Diffusion coefficient of a lattice gas whose particles have two internal states

Each site of an infinite chain is empty (0) or holds one particle, in state X or Y. Strings of adjacent sites change at these rates:
X0 ⇌ 0X: 1 both ways
XY ⇌ YX: 1 both ways
X0 ⇌ 0Y: 2 forward, 6 back
0X ⇌ Y0: 2 forward, 6 back
In equilibrium the sites are independent, and 0, X, Y have probabilities 3/7, 3/7, 1/7. Particles are conserved, so there is no gap: if nothing else is conserved, hydrodynamics predicts that a wave of small wave number k relaxes at the rate Dk². Bound the Green–Kubo coefficient D.

Bounds are rounded outwards (lower ones down, upper ones up). Percentages come from the printed bounds, and the one after “at least” is rounded down.

The density is 4/7, and the particle number's variance per site is χ = 12/49. By the Varadhan–Spohn formula, Dχ is the infimum of ΣPc(d + δG)². The sum is over the forward moves, of probability P, rate c and particle displacement d, and δG is the change in any weighted count G of local patterns. G = 0 gives Dχ ≤ (9/49) + (9/49)(2) + (9/49)(2) = 45/49, so D ≤ 15/4.

Upper bounds. Let N count a pattern, with * for any site. Scaling one count optimally removes b²/A, where b = ΣPc·d·δG and A = ΣPc·δG². For G = N(XY) − N(YX), the flux Pc splits by (d, δG), apart from (0, 0), as (−1, −1): 72/2401, (−1, 0): 486/2401, (−1, 1): 324/2401, (0, −2): 27/2401, (0, −1): 72/2401, (1, −1): 324/2401, (1, 0): 810/2401, (1, 1): 180/2401, (1, 2): 9/2401. The distinct gains from a pattern of up to 3 sites that contains no 0, alone or less its mirror image:
G | b | A | D ≤
N(XY) | −27/343 | 540/2401 | 3.638
N(XXY) | −81/2401 | 0.1099 | 3.708
N(XYY) | −27/2401 | 0.04315 | 3.739
N(XY) − N(YX) | −54/343 | 1116/2401 | 3.533
N(XXY) − N(YXX) | −162/2401 | 0.2139 | 3.664
N(XYY) − N(YYX) | −54/2401 | 0.07374 | 3.722
Together, N(XY) − N(YX), N(X*Y) − N(Y*X) and N(XYY) − N(YYX) have A = [[1116/2401,−396/2401,234/16807], [−396/2401,1656/2401,0.07818], [234/16807,0.07818,0.07374]] and b = (−54/343, 0, −54/2401). The weights −A⁻¹b = (0.357, 0.0665, 0.167) remove b·A⁻¹b, and give D ≤ 3.505.

Lower bounds. Take other reversible rates a, of either sign, on the same moves, such that forward minus backward rates in a window equal h(window less its last site) − h(window less its first). Then ΣPa·δG = 0 for every G, and Cauchy–Schwarz gives Dχ ≥ (ΣPad)²/Σ(Pa²/c).
With each rule padded to 2 sites, take a = 9 for X0→0X, −7 for XY→YX, 8 for X0→0Y, −8 for 0X→Y0. Then h = 17[X] + 24[Y], where brackets test a pattern. So Dχ ≥ (225/49)²/(1452/49), and D ≥ 2.905.
With each rule padded to 4 sites, take a = 6 for 0X00→00X0, 7 for 0X0X→00XX, 8 for 0X0Y→00XY, 7 for XX00→X0X0, 8 for XX0X→X0XX, 9 for XX0Y→X0XY, 8 for YX00→Y0X0, 9 for YX0X→Y0XX, 10 for YX0Y→Y0XY, −1 for 0XY0→0YX0, −4 for 0XYX→0YXX, −4 for 0XYY→0YXY, −4 for XXY0→XYX0, −7 for XXYX→XYXX, −7 for XXYY→XYXY, −4 for YXY0→YYX0, −7 for YXYX→YYXX, −7 for YXYY→YYXY, 14 for 0X00→00Y0, 8 for 0X0X→00YX, 9 for 0X0Y→00YY, 13 for XX00→X0Y0, 7 for XX0X→X0YX, 8 for XX0Y→X0YY, 15 for YX00→Y0Y0, 9 for YX0X→Y0YX, 10 for YX0Y→Y0YY, −14 for 00X0→0Y00, −13 for 00XX→0Y0X, −15 for 00XY→0Y0Y, −8 for X0X0→XY00, −7 for X0XX→XY0X, −9 for X0XY→XY0Y, −9 for Y0X0→YY00, −8 for Y0XX→YY0X, −10 for Y0XY→YY0Y. Then h = 20[*X*] + 3[*XY] + 42[*Y*] − 18[*YX] − 15[*YY] + 5[X*X] + 3[X*Y] − 5[XXX] − 6[XXY] − 18[XY*] + 16[XYX] + 15[XYY] + 3[Y*X] − 3[Y*Y] + 3[YX*] − 6[YXX] − 3[YXY] − 15[YY*] + 15[YYX] + 18[YYY]. So Dχ ≥ (1782/343)²/(11442/343), and D ≥ 3.303.

Optimizing over all patterns, or all such rates, within a window:
sites | independent choices of a | D ≥ | D ≤ | seconds
2 | 2 | 2.906 | 3.533 | <0.01
3 | 2 | 2.906 | 3.493 | 0.01
4 | 8 | 3.308 | 3.479 | 0.2
5 | 16 | 3.329 | 3.475 | 0.9
6 | 54 | 3.411 | – | 0.5

So 3.411 ≤ D ≤ 3.475, a width of 1.8% of the upper bound. The uncorrelated estimate G = 0 is too high by at least 7.9%. With the same rates at other densities (a on 5 sites, G on 4):
density | bound from G = 0 | D ≥ | D ≤
4/31 | 3.750 | 3.700 | 3.707
4/13 | 3.750 | 3.595 | 3.634
4/5 | 3.750 | 2.937 | 3.256
12/13 | 3.750 | 2.633 | 3.069